The saturation field of the ionic Hubbard model on a two-dimensional net with triangles, four-rings, 8-rings and five sites per cell

Spin-½ electrons move on an infinite two-dimensional lattice with sites A, B, C, D and E in each cell. Each cell's bonds, with the far end's cell offset in brackets, are of four types:
  α: A–B, A–C, B–E, C–E
  β: A–D, D–E
  γ: B–C
  δ: D–E(1,0), D–A(0,1)
Coordination numbers are 4 for A, D and E, and 3 for B and C.

  H = −Σ_bonds t T_ij + Σ_sites [U d_i + ε n_i],

with T_ij = Σ_σ (c†_iσ c_jσ + h.c.), n_i = n_i↑ + n_i↓ and d_i = n_i↑ n_i↓. Here t = 1 and U = 8; ε = 1 on A and E; ε = −1 on B, C and D. There is n = 1 electron per site. A field adds −ω times the total Sᶻ. What is the least ω = ω_c at which the state with all spins up is a ground state?

Bounds are rounded outwards (lower ones down, upper ones up), and Lanczos's values of Δ up. Percentages come from the printed bounds.

A lower bound on ω_c. The polarized state cannot hop, and is an eigenstate of H with energy −0.2 per site. If one flipped spin changes H by Δ, a dilute gas of them wins for ω < −Δ. Apply −2 S⁻_A + S⁻_B + S⁻_C + 2 S⁻_D − 2 S⁻_E, summed over the cells R with phase exp(ik·R) at k = (0, 0). Lanczos's recursion from this state has the diagonal elements 0, 8, 756/95, ≈7.9541, ≈7.7115 and squared couplings 100/7, 152/7, ≈7.1195, ≈21.345. Numbers marked ≈ are rounded from exact fractions, which the later steps use. Two vectors give Δ = 4 − √(16 + 100/7) ≤ −1.5032, and further ones −1.8660, −1.8991 and −1.9098.
A larger basis has every configuration, up to translation, that H reaches in a few steps from a flip within one site. With 107 of them, the lowest Δ is about −1.907 at k = (0, 0), −1.818 at (0, π/2), −1.700 at (0, π), −1.577 at (2π/3, −2π/3), −1.642 at (2π/3, 2π/3), −1.603 at (π, π/2) and −1.492 at (π, π). At k = (0, 0) the proved bounds are:
steps | configurations | ω_c is at least
1 | 23 | 1.6233
2 | 51 | 1.8766
3 | 107 | 1.9072
4 | 199 | 1.9131
6 | 455 | 1.9143
Going on to 811 configurations adds nothing at this precision.
The flip can also fall apart. A hole at k = (0, 0) changes H by at most −3.5033, and a distant down electron at k = (0, 0) by at most 4.1118, which together prove nothing.

An upper bound. Spread the terms of one cell of H − ωSᶻ − μ Σ n_i over equivalent places in a cluster operator h, or in several (I, II, …). The whole is then a positive sum of symmetric copies of these, so if all spins up is lowest in each, it is an exact ground state. The table has the least ω for which this was proved, with each type of term's total shared equally and with the shares optimized. In equal sharing, each of several clusters counts once for every symmetric copy that it has per cell. The equivalent sites are A ~ E and B ~ C. Sites are named by position, so B10 is site B of cell (1,0).
row | sites | bonds | equal weights | optimized | excess over 1.9143 | seconds
(a) | B00 C00; A00 B00; A00 D00; D00 A01 | 1γ; 1α; 1β; 1δ | 5.031 | 4.337 | 127% | 0.2
(b) | A00 B00 C00; A00 D00 E10 | 2α 1γ; 1β 1δ | 3.688 | 3.409 | 78% | 0.2
(c) | A00 B00 C00 D00; D00 A01 B01 C01 | 2α 1β 1γ; 2α 1γ 1δ | 3.358 | 3.358 | 75% | 0.2
(d) | D00 A01 B01 C01 D01 | 2α 1β 1γ 1δ | 2.738 | 2.738 | 43% | 0.2
(e) | D00 A01 B01 C01 D01 E01 | 4α 2β 1γ 1δ | 3.482 | 2.546 | 33% | 1
(f) | D01 D10 A11 B11 C11 D11 E11 | 4α 2β 1γ 2δ | 2.831 | 2.448 | 28% | 3

Row (a), with sites numbered from 1 as listed, has bonds γ 12 in I, α 12 in II, β 12 in III and δ 12 in IV. At ω = 4.34 and μ = 3.114, take
  h on I = −T_12 + 3.006(d_1 + d_2)/2 − 2.391(n_1 + n_2)/2 − 2.772(Sᶻ_1 + Sᶻ_2)/2.
  h on II = −4 T_12 + 3.102 d_1 + 12.994 d_2 + 0.289 n_1 − 5.837 n_2 − 4.223 Sᶻ_1 − 5.908 Sᶻ_2.
  h on III = −2 T_12 + 6.449 d_1 + 4 d_2 − 2.258 n_1 − 2.057 n_2 − 2.229 Sᶻ_1 − 2.17 Sᶻ_2.
  h on IV = −2 T_12 + 6.449 d_2 + 4 d_1 − 2.259 n_2 − 2.057 n_1 − 2.228 Sᶻ_2 − 2.17 Sᶻ_1.
All spins up has −3.777, −10.6135, −6.5145 and −6.515. With Sᶻ lower by ½, 1, 3/2, … the lowest levels exceed that by about 0.0005, 0.001, 1.39, 2.77 on I; 0.002, 0.004, 5.58, 10.13 on II; 1.25, 0.002, 3.45, 4.40 on III; 1.25, 0.001, 3.45, 4.40 on IV. So ω_c ≤ 4.34. The table's 4.337 has a separate certificate, not shown, with less rounded coefficients.

Row (b) has bonds α 12 13, γ 23 in I and β 12, δ 23 in II. At ω = 3.41 and μ = 1.799, take
  h on I = −4(T_12 + T_13)/2 − T_23 + 2.513 d_1 + 16(d_2 + d_3)/2 + 0.061 n_1 − 5.598(n_2 + n_3)/2 − 3.03 Sᶻ_1 − 6.82(Sᶻ_2 + Sᶻ_3)/2.
  h on II = −2 T_12 − 2 T_23 + 6.743 d_1 + 6.744 d_3 + 8 d_2 − 0.829 n_1 − 0.83 n_3 − 2.799 n_2 − 1.895 Sᶻ_1 − 1.895 Sᶻ_3 − 3.41 Sᶻ_2.
All spins up has −10.462 and −8.058. The levels exceed that by about 0.0004, 0.0005, 1.28, 3.49, 6.74, 9.85 on I; 0.0006, 0.001, 0.63, 1.58, 4.80, 7.20 on II. So ω_c ≤ 3.41. The table's 3.409 has a separate certificate.

Row (d) has bonds α 23 24, β 25, γ 34, δ 12. At ω = 2.74 and μ = 5.312, take
  h = −4(T_23 + T_24)/2 − 2 T_25 − T_34 − 2 T_12 + 16 d_2 + 16(d_3 + d_4)/2 + 4 d_1 + 4 d_5 − 8.624 n_2 − 12.624(n_3 + n_4)/2 − 3.156 n_1 − 3.156 n_5 − 5.48 Sᶻ_2 − 5.48(Sᶻ_3 + Sᶻ_4)/2 − 1.37 Sᶻ_1 − 1.37 Sᶻ_5.
All spins up has −34.41. The levels exceed that by about 0.15, 0.003, 0.57, 1.04, 2.04, 2.94, 4.85, 5.51, 11.14, 13.70. So ω_c ≤ 2.74. The table's 2.738 has a separate certificate.

Row (e) has bonds α 23 24 36 46, β 25 56, γ 34, δ 12. At ω = 2.55 and μ = 4.259, take
  h = −3.184(T_23 + T_24)/2 − 0.816(T_36 + T_46)/2 − 1.673 T_25 − 0.327 T_56 − T_34 − 2 T_12 + 16.229 d_2 − 0.229 d_6 + 16(d_3 + d_4)/2 + 3.176 d_1 + 4.824 d_5 − 6.661 n_2 + 0.143 n_6 − 10.518(n_3 + n_4)/2 − 2.206 n_1 − 3.053 n_5 − 4.475 Sᶻ_2 − 0.625 Sᶻ_6 − 5.1(Sᶻ_3 + Sᶻ_4)/2 − 1.386 Sᶻ_1 − 1.164 Sᶻ_5.
All spins up has −28.67. The levels exceed that by about 0.003, 0.003, 0.15, 0.46, 1.09, 1.49, 2.92, 3.44, 5.42, 6.07, 11.53, 12.75. So ω_c ≤ 2.55. The table's 2.546 has a separate certificate.

Row (f) is best, and equal weights reach only 2.738. Result: 1.9143 ≤ ω_c ≤ 2.448. So no larger complex can lie more than 0.5337 per flip below the best of the trial states. The upper bound comes from row (f), by a separate certificate that is not shown.